An electron and a repulsive charge in a hemisphere with a harmonic potential: local-energy bounds

In effective atomic units, H = −½∇² + 1/r + 8r² acts in the 3D continuum region r < 1, z > 0, with ψ = 0 at r = 1 and ψ = 0 on the flat part of the boundary. Bound E, the lowest level with the angular factor cos θ, from both sides. Levels are counted within that sector.

Bounds, including intermediate ones, are rounded outwards (lower ones down, upper ones up). Gaps and shortfalls come from the printed numbers.

Since 1/r + 8r² ≥ 3.77, and the lowest level without it is at least 10.09, E ≥ 13.86.

The angular factor is an eigenfunction of the angular Laplacian with eigenvalue −2. Put r = x and write the radial function as r f(x). On 0 < x < 1,
  Hf = [−x f″ − 4f′ + (2 + 16x³)f]/(2x).
The boundary condition is f(1) = 0. If f > 0 inside, E lies between the extremes of the local energy e = Hf/f (Barta). For e to stay finite, f needs f′(0) = ½f(0) (the cusp) and f″(1) = −4f′(1).

For f = a₀ + a₁x + a₂x² + a₃x³ that means a₀ − 2a₁ = 0, a₀ + a₁ + a₂ + a₃ = 0 and 2a₁ + 5a₂ + 9a₃ = 0, so f = 8 + 4x − 25x² + 13x³ = (1 − x)(8 + 12x − 13x²). Then e = (129 − 13x + 64x² + 96x³ − 104x⁴)/(8 + 12x − 13x²), which is least near x = 0.33 and greatest at x = 1, so 12.6 ≤ E ≤ 172/7.

Degree 4 allows:
  f = (1 − x)(4 + 6x − 9x² + 2x³) = 4 + 2x − 15x² + 11x³ − 2x⁴,
  f′ = 2 − 30x + 33x² − 8x³,
  f″ = −30 + 66x − 24x²,
  2x·Hf = 154x − 228x² + 142x³ + 28x⁴ − 240x⁵ + 176x⁶ − 32x⁷,
  e = (77 − 37x + 34x² + 48x³ − 72x⁴ + 16x⁵)/(4 + 6x − 9x² + 2x³).
Expand both polynomials in x^j(1 − x)^(5 − j):
j | numerator | denominator | ratio
0 | 77 | 4 | 19.3
1 | 348 | 26 | 13.4
2 | 656 | 55 | 11.9
3 | 698 | 51 | 13.7
4 | 363 | 21 | 17.3
5 | 66 | 3 | 22.0
The denominators are positive, so f has no other zero and e is a weighted mean of the ratios. Rows 2 and 5 prove 11.9 ≤ E ≤ 22.0.

Degree 8 does better:
  f = (1 − x)(10 + 15x − 14x² − 23x³ + 3x⁴ + 40x⁵ − 33x⁶ + 8x⁷) = 10 + 5x − 29x² − 9x³ + 26x⁴ + 37x⁵ − 73x⁶ + 41x⁷ − 8x⁸,
  f′ = 5 − 58x − 27x² + 104x³ + 185x⁴ − 438x⁵ + 287x⁶ − 64x⁷,
  f″ = −58 − 54x + 312x² + 740x³ − 2190x⁴ + 1722x⁵ − 448x⁶,
  2x·Hf = 300x + 104x² − 586x³ − 1348x⁴ + 3552x⁵ − 3160x⁶ + 1202x⁷ + 576x⁸ − 1168x⁹ + 656x¹⁰ − 128x¹¹,
  e = (150 + 202x − 91x² − 765x³ + 1011x⁴ − 569x⁵ + 32x⁶ + 320x⁷ − 264x⁸ + 64x⁹)/(10 + 15x − 14x² − 23x³ + 3x⁴ + 40x⁵ − 33x⁶ + 8x⁷).
Expand both polynomials in x^j(1 − x)^(9 − j):
j | numerator | denominator | ratio
0 | 150 | 10 | 15.000
1 | 1552 | 105 | 14.781
2 | 6925 | 466 | 14.861
3 | 16854 | 1139 | 14.797
4 | 24722 | 1671 | 14.795
5 | 22866 | 1530 | 14.945
6 | 13293 | 887 | 14.986
7 | 4782 | 320 | 14.944
8 | 990 | 66 | 15.000
9 | 90 | 6 | 15.000
Rows 1 and 0, rounded outwards, prove 14.780 ≤ E ≤ 15.000. Subdivision sharpens that to 14.831 ≤ E ≤ 15.001, with e least near x = 0.28.

The next level in the sector is Δ ≈ 20.1 higher. Polynomials fitted to flatten e about a numerical solution's energy, checked exactly, give:
degree | lower | upper | gap/Δ | seconds
5 | 14.0 | 15.9 | 0.095 | 0.009
7 | 14.82 | 14.98 | 0.0080 | 0.01
9 | 14.9008 | 14.9076 | 3.4e-4 | 0.01
11 | 14.90416 | 14.90438 | 1.1e-5 | 0.02
14 | 14.90427160 | 14.90427220 | 3.0e-8 | 0.03

At E ≈ 14.904 the eigenfunction's series begins 1 + 0.5x − 2.88x² − 1.15x³ + 3.56x⁴ + 1.23x⁵, and f/10 begins 1 + 0.5x − 2.9x² − 0.9x³ + 2.6x⁴ + 3.7x⁵. The printed f of degree 8 has ⟨r⟩ ≈ 0.5797, against 0.5790 for the eigenfunction (both uncertified). Its bounds are 0.0085 Δ apart, while its mean energy is only 4.9e-6 Δ above E (from unrounded values). The comparison bound falls short of the best upper bound by 0.052 Δ (potential's minimum).

Local-energy bounds on the same level with ∂ψ/∂r = −σψ at r = 1:
σ | lower | upper
0 | 8.697 | 8.698
1 | 10.001 | 10.002
10 | 13.473 | 13.474
∞ (ψ = 0) | 14.904 | 14.905